Sharing the field among bonds: the XYZ model in a field on an infinite decorated chain of three sites per cell

Each site has a spin ½ with Pauli matrices X, Y, Z, and a string is a product of these. H is the sum of h over all shifts of the site numbers by multiples of 3. Enclose the ground-state energy per cell, e₀, for
  (a) h = −3X₁X₂ + Z₁Z₂ − 3X₁X₃ + Z₁Z₃ − 4X₃X₅ − Y₃Y₅ − 2X₃X₆ + Y₃Y₆ + 2Z₃Z₆ − 4Z₁ − 4Z₂ − 8Z₃
  (b) h = 3X₁X₂ + Y₁Y₂ − Z₁Z₂ + 3X₁X₃ − 3X₃X₅ − 2Y₃Y₅ − 3X₃X₆ + Y₃Y₆ + Z₃Z₆ − 3Z₁ − 6Z₂ − Z₃
  (c) h = −2X₁X₂ − Y₁Y₂ − Z₁Z₂ − 4X₁X₃ − Y₁Y₃ − 5X₃X₅ − Y₃Y₅ − 5X₃X₆ − 2Y₃Y₆ − 6Z₁ − 2Z₂ − 6Z₃
  (d) h = −18X₁X₂ − 2Y₁Y₂ − 7X₁X₃ + Y₁Y₃ + 2Z₁Z₃ − 9X₃X₅ − Y₃Y₅ − 7X₃X₆ + Y₃Y₆ + 2Z₃Z₆ − 9Z₁ − 9Z₂ − 12Z₃

Bounds are rounded outwards (lower ones down, upper ones up). Percentages come from the rounded numbers as printed.

(a) Giving each term its own lowest eigenvalue, e₀ ≥ −34. On one bond, ZZ = q = ±1 is conserved, so YY = −qXX and the second Z is q times the first. That leaves two anticommuting strings, so xXX + yYY + zZZ with fields −b and −b′ has the lowest level qz − √((x − qy)² + (b + qb′)²), listed below for q = 1 and then −1. Each site's field may be divided among its bonds so as to raise the total. Split h, up to shifts, into the left sides of
  −3X₁X₂ + Z₁Z₂ − 2Z₁ − 2Z₂ ≥ min(1 − √(3² + 4²), −1 − √(3² + 0²)) = −4
  −3X₁X₃ + Z₁Z₃ − 2Z₁ − 2Z₃ ≥ −4
  −4X₃X₅ − Y₃Y₅ − 2Z₃ − 2Z₅ ≥ min(−√(3² + 4²), −√(5² + 0²)) = −5
  −2X₃X₆ + Y₃Y₆ + 2Z₃Z₆ − 2Z₃ − 2Z₆ ≥ min(2 − √(3² + 4²), −2 − √(1² + 0²)) = −3
So e₀ ≥ −16.

Both values of q tie on every bond, as these fields are tuned to make a product state exact. With ⟨Z⟩ = 1/2 and ⟨X⟩ = √3/2 on every site, ⟨h⟩ = −12·(3/4) + 4·(1/4) − 16·(1/2) = −16. The bounds meet, so e₀ = −16.

(b) Term by term, e₀ ≥ −28. Split h, up to shifts, into the left sides of
  3X₁X₂ + Y₁Y₂ − Z₁Z₂ − (1/2)Z₁ − Z₂ ≥ min(−1 − √(2² + (3/2)²), 1 − √(4² + (1/2)²)) = −7/2
  3X₁X₃ − (5/2)Z₁ ≥ min(−√(3² + (5/2)²), −√(3² + (5/2)²)) = −√61/2
  −3X₃X₅ − 2Y₃Y₅ − Z₃ − 5Z₅ ≥ min(−√(1² + 6²), −√(5² + 4²)) = −√41
  −3X₃X₆ + Y₃Y₆ + Z₃Z₆ ≥ min(1 − √(4² + 0²), −1 − √(2² + 0²)) = −3
So e₀ ≥ −13/2 − √41 − √61/2 ≥ −16.8083.

For an upper bound, take these blocks side by side (unnormalized, with Z = 1 on ↑), repeated every three sites:
  2|↑⟩ + |↓⟩ on site 1, with ⟨X₁⟩ = 4/5, ⟨Y₁⟩ = 0, ⟨Z₁⟩ = 3/5
  7|↑↑⟩ − 3|↑↓⟩ − 7|↓↑⟩ + 2|↓↓⟩ on sites 3 and 5, with ⟨X₃⟩ = −110/111, ⟨Y₃⟩ = ⟨Y₅⟩ = 0, ⟨Z₃⟩ = 5/111, ⟨X₅⟩ = −70/111, ⟨Z₅⟩ = 85/111, ⟨X₃X₅⟩ = 70/111, ⟨Y₃Y₅⟩ = 14/111
A term's mean is the product of its parts' means in the blocks. This gives ⟨h⟩ = 3·(4/5)·(−70/111) − (3/5)·(85/111) + 3·(4/5)·(−110/111) − 3·(70/111) − 2·(14/111) − 3·(−110/111)·(−110/111) + (5/111)·(5/111) − 3·(3/5) − 6·(85/111) − 5/111 ≤ −15.8792.

Hence −16.8083 ≤ e₀ ≤ −15.8792, a gap of 5.9% of the trial energy's depth below the spectrum's mean (at 0). A ring of 12 sites gives −15.926 (uncertified).

(c) Term by term, e₀ ≥ −36. Split h, up to shifts, into the left sides of
  −2X₁X₂ − Y₁Y₂ − Z₁Z₂ − 2Z₁ + (1/2)Z₂ ≥ min(−1 − √(1² + (3/2)²), 1 − √(3² + (5/2)²)) = 1 − √61/2
  −4X₁X₃ − Y₁Y₃ − 4Z₁ − Z₃ ≥ min(−√(3² + 5²), −√(5² + 3²)) = −√34
  −5X₃X₅ − Y₃Y₅ − 2Z₃ − (5/2)Z₅ ≥ min(−√(4² + (9/2)²), −√(6² + (1/2)²)) = −√145/2
  −5X₃X₆ − 2Y₃Y₆ − (3/2)Z₃ − (3/2)Z₆ ≥ min(−√(3² + 3²), −√(7² + 0²)) = −7
So e₀ ≥ −6 − √34 − √61/2 − √145/2 ≥ −21.7569.

For an upper bound, take these blocks side by side, repeated every three sites:
  3|↑⟩ + |↓⟩ on site 1, with ⟨X₁⟩ = 3/5, ⟨Y₁⟩ = 0, ⟨Z₁⟩ = 4/5
  3|↑⟩ + 2|↓⟩ on site 2, with ⟨X₂⟩ = 12/13, ⟨Y₂⟩ = 0, ⟨Z₂⟩ = 5/13
  3|↑⟩ + 2|↓⟩ on site 3, with ⟨X₃⟩ = 12/13, ⟨Y₃⟩ = 0, ⟨Z₃⟩ = 5/13
This gives ⟨h⟩ = −2·(3/5)·(12/13) − (4/5)·(5/13) − 4·(3/5)·(12/13) − 5·(12/13)·(12/13) − 5·(12/13)·(12/13) − 6·(4/5) − 2·(5/13) − 6·(5/13) ≤ −20.0284.

Hence −21.7569 ≤ e₀ ≤ −20.0284, a gap of 8.6% of the trial energy's depth below the spectrum's mean (at 0). A ring of 12 sites gives −20.122.

(d) Term by term, e₀ ≥ −80. Split h, up to shifts, into the left sides of
  −18X₁X₂ − 2Y₁Y₂ − 6Z₁ − 6Z₂ ≥ min(−√(16² + 12²), −√(20² + 0²)) = −20
  −7X₁X₃ + Y₁Y₃ + 2Z₁Z₃ − 3Z₁ − 3Z₃ ≥ min(2 − √(8² + 6²), −2 − √(6² + 0²)) = −8
  −9X₃X₅ − Y₃Y₅ − 3Z₃ − 3Z₅ ≥ min(−√(8² + 6²), −√(10² + 0²)) = −10
  −7X₃X₆ + Y₃Y₆ + 2Z₃Z₆ − 3Z₃ − 3Z₆ ≥ −8
So e₀ ≥ −46.

With ⟨Z⟩ = 1/3 and ⟨X⟩ = 2√2/3 on every site, ⟨h⟩ = −41·(8/9) + 4·(1/9) − 30·(1/3) = −46. The bounds meet, so e₀ = −46.